Rydberg blockade on a triangulated polyhedron with 14 vertices, at detuning Δ = 0

Among 14 atoms, the blockaded pairs are the path 1–2–…–14, 1–4, 1–5, 1–6, 2–4, 2–6, 3–6, 3–7, 4–7, 4–8, 5–8, 5–10, 5–14, 6–14, 7–13, 7–14, 8–10, 8–13, 9–11, 9–13, 10–12, 10–14, 11–13, 12–14. No such pair may be doubly excited. In units of half the Rabi frequency, H = −Σ σˣᵢ − Δk on the allowed configurations, where k counts excited atoms and Δ = 0. Bound the lowest energy E₀.

Bounds, including those on Hψ/ψ, ⟨k⟩ and the cliques' levels, are rounded outwards (lower ones down, upper ones up). Widths come from the printed bounds.

Keeping the blockade only inside the cliques {1,4,5}, {2,3,6}, {7,14}, {8,9,10}, {11,12,13} enlarges the space, which can only lower the energy. Each clique is then a superatom whose drive grows as √size, with lowest level −√3 > −1.733 and −√2 > −1.415, so E₀ ≥ −4×1.733 − 1.415 = −8.347.

Off-diagonal elements are ≤ 0, so E₀ ≥ min Hψ/ψ for any ψ > 0 (Barta). The N(k) configurations with k excitations leave at most F(k) atoms free to be excited. Take ψ = 0.6ᵏ. Then Hψ/ψ (last column) is lowest for an excited set that leaves the most free:
k | N | such a set | its free atoms | F | −k/0.6 − 0.6F ≥
0 | 1 | {} | {1…14} | 14 | −8.4
1 | 14 | {1} | {3,7…14} | 9 | −7.07
2 | 55 | {1,3} | {8…14} | 7 | −7.54
3 | 64 | {1,3,8} | {11,12,14} | 3 | −6.8
4 | 20 | {1,3,8,11} | {14} | 1 | −7.27
5 | 2 | {1,3,8,11,14} | {} | 0 | −8.34
So this ψ gives E₀ ≥ −8.40. From above, ψ = 0.5ᵏ weights the rows by N×0.25ᵏ ≈ 1, 3.50, 3.44, 1, 0.0781, 0.00195. The unrounded weights give ⟨k⟩ ≥ 1.518, so E₀ ≤ −(2/0.5)⟨k⟩ ≤ −6.07.

Now let ψ be any function of k. Barta gives E₀ ≥ −7.26 if every ratio r(k) = ψ(k+1)/ψ(k) has F(k)r(k) ≤ 7.26 − k/r(k−1). Rounding each down:
  r(0) = 7.26/14 → 0.518
  r(1) = (7.26 − 1/0.518)/9 → 0.592
  r(2) = (7.26 − 2/0.592)/7 → 0.554
  r(3) = (7.26 − 3/0.554)/3 → 0.614
  r(4) = (7.26 − 4/0.614)/1 → 0.745
and finally 7.26 − 5/0.745 ≈ 0.55 ≥ 0. This is a tridiagonal eigenproblem with squared off-diagonals (k+1)F(k) = 14, 18, 21, 12, 5. Rayleigh's upper bound replaces F(k) by its mean (k+1)N(k+1)/N(k), giving 14, 2²×55/14 ≈ 15.7, 3²×64/55 ≈ 10.5, 4²×20/64 ≈ 5.00, 5²×2/20 ≈ 2.50.

Or each excited atom brings its own factor:
atoms | neighbours | factor | true occupation ≈
1, 3, 9, 12 | 1: {2,4,5,6} | 0.62 | 0.18
2, 11 | 2: {1,3,4,6} | 0.62 | 0.14
4, 6, 10, 13 | 4: {1,2,3,5,7,8} | 0.49 | 0.05
5, 7, 8, 14 | 5: {1,4,6,8,10,14} | 0.62 | 0.12
Of the 156 configurations, none is worse than the first of these three:
  {4,6,10,13} excited, none free: −4/0.49 ≥ −8.164
  none excited, all free: −10×0.62 − 4×0.49 ≥ −8.160
  {2,5,7,9,12} excited, none free: −5/0.62 ≥ −8.065
So E₀ ≥ −8.164, against −8.40 with one factor.

Barta's and Rayleigh's bounds, each optimized separately, with parameters counted after symmetry and widths relative to the 6.2141 that driving provably gains:
  ψ(k), from the two tridiagonal eigenvalues (5 parameters): [−7.2530, −6.1121], 18%
  a factor per excited atom (4 parameters): [−8.1241, −6.1554], 32%
  × a function of k (8 parameters): [−7.1511, −6.1781], 16%
  × a factor per free atom (12 parameters): [−6.3590, −6.2081], 2.4%
  × second-neighbour pair factors (20 parameters): [−6.2598, −6.2133], 0.75%
  eigenvector (all 156 configurations): [−6.2142, −6.2141]

Elsewhere ψ(k) gives [−2.85, −2.71] at Δ = −4, [−12.86, −11.33] at Δ = 2 and [−100.26, −100.12] at Δ = 20. For large Δ the ends approach −5Δ − 5/Δ and −5Δ − 2.50/Δ.